Closed-form bounds for a 16-site piece of the square lattice in the Hubbard model

The sites, with one orbital each, lie on a square grid:

     1   2   3
 4   5       6   7   8
 9  10  11  12  13  14
            15  16

The 20 nearest-neighbour bonds are 1–2–3, 4–5, 6–7–8, 9–10–11–12–13–14, 15–16, 1–5, 3–6, 4–9, 5–10, 6–12, 7–13, 8–14, 12–15 and 13–16. The Hamiltonian is H = −t Σ hᵢⱼ + U Σ nᵢ↑nᵢ↓, where hᵢⱼ = Σσ (c†ᵢσ cⱼσ + h.c.) hops along a bond. Here t = 1 and U = 1, so energies are in units of t.

We bracket E₀, the lowest energy of this finite lattice model with 16 electrons, from the bond graph and its spectrum. Working figures are rounded, while bounds come from interval arithmetic.

Bounds are rounded outwards (lower ones down, upper ones up), and working figures to the nearest. Gaps and percentages come from the printed bounds, and a percentage after “at least” is rounded down.

The graph is bipartite, with the eight sites 1, 3, 4, 7, 10, 12, 14 and 16 on one sublattice and eight on the other, so by Lieb's theorem the ground state has spin 0. Its adjacency matrix A has two zero eigenvalues, and the others are ±x, where y = x² solves y⁷ − 20y⁶ + 148y⁵ − 516y⁴ + 894y³ − 729y² + 231y − 18 = 0. So x = 2.8110, 2.2794, 1.6465, 1.5159, 1.1413, 0.6916 and 0.3361. Dropping the repulsion gives E₀ ≥ −2Σx ≥ −20.844.

Langer and Mattis's bound splits H − 4 by spin, into two copies of Tσ + 0.25Σsᵢ(nᵢσ − ½), where Tσ is one spin's hopping and sᵢ = 2nᵢ,−σ − 1 = ±1 is conserved. With s the diagonal matrix of those signs, each is at least −½tr√(A² + 0.0625 − 0.25(As + sA)). Changing sign on one sublattice reverses only the last term, so by concavity it can be dropped:
E₀ ≥ 4 − tr√(A² + 0.0625) ≈ 4 − 2(2.8221 + 2.2931 + 1.6654 + 1.5364 + 1.1684 + 0.7354 + 0.4189) − 2×0.25 = −17.7794, and the certified bound is E₀ ≥ −17.780.

Counting closed walks avoids the eigenvalues. From tr A² = 40, Jensen's inequality gives E₀ ≥ 4 − 16√(5/2 + 0.0625) ≥ −21.613. The graph has 20 bonds, 34 two-bond paths, 58 three-bond paths, 12 three-armed stars, four 4-cycles, 15 tailed 4-cycles and two 6-cycles, so tr A⁴ = 2×20 + 4×34 + 8×4 = 208 and tr A⁶ = 2×20 + 12×34 + 6×58 + 12×12 + 48×4 + 12×15 + 12×2 = 1336. The Gauss rule with these moments of y = x² has nodes at the roots of 9y² − 68y + 53, 0.8825 and 6.6731, with weights 11.5306 and 4.4694. It can only overestimate √(y + 0.0625), whose fourth derivative is negative, so E₀ ≥ −18.809, which recovers 73% of the 3.833 that Jensen lost.

For upper bounds, let the two spins fill the negative levels of −A with opposite staggered potentials ±Δ. At Δ = 0.1, with ω = √(x² + Δ²), each eigenvalue ±x contributes −x²/ω to the hopping energy and Δ/ω to the total staggered moment.

x | eigenvalues | ω | x²/ω | Δ/ω
2.8110 | 2 | 2.8128 | 2.8092 | 0.0356
2.2794 | 2 | 2.2816 | 2.2772 | 0.0438
1.6465 | 2 | 1.6495 | 1.6435 | 0.0606
1.5159 | 2 | 1.5192 | 1.5126 | 0.0658
1.1413 | 2 | 1.1457 | 1.1369 | 0.0873
0.6916 | 2 | 0.6988 | 0.6845 | 0.1431
0.3361 | 2 | 0.3507 | 0.3221 | 0.2851
0.0000 | 2 | 0.1000 | 0.0000 | 1.0000

The hopping energy is −20.7720, and the moment per site is m = 0.21516. Each site's double occupancy is (1 − mᵢ²)/4, and uneven moments only lower the total, so this spin-density wave's repulsion is at most 4(1 − m²) ≈ 3.8148, and E₀ ≤ −16.957. A self-consistent unrestricted determinant reaches −17.005, with |n↑ − n↓| = 0.41 (8, 15), 0.38 (13), 0.29 (14), 0.27 (16), 0.25 (7), 0.23 (4), 0.22 (10), 0.21 (12), 0.08 (9, 11), 0.07 (6), 0.06 (2, 5), 0.05 (3) and 0.04 (1) on the sites in brackets.

A product of singlets puts the two-electron ground state on 1–5, 2–3, 4–9, 6–7, 8–14, 10–11, 12–15 and 13–16 (0.5 − √4.25 = −1.5616 each). The other 12 bonds average to zero, so E₀ ≤ −12.492.

With the unrestricted determinant, −17.780 ≤ E₀ ≤ −17.005, a gap of 4.6% of that state's binding energy from separate sites. A matrix-product state of bond dimension 200 reaches −17.260, so at least 32% of that gap is on the upper side. Redoing the closed-form constructions at other U gives:

U | E₀ ≥ | ≤ spin-density wave | ≤ product of singlets | gap to the best of these
0.5 | −19.207 | −18.883 | −14.124 | 1.7%
2 | −15.416 | −13.419 | −9.888 | 15%
4 | −12.007 | −8.698 | −6.627 | 38%
8 | −8.059 | −4.804 | −3.777 | 68%
16 | −4.659 | −2.474 | −1.969 | 88%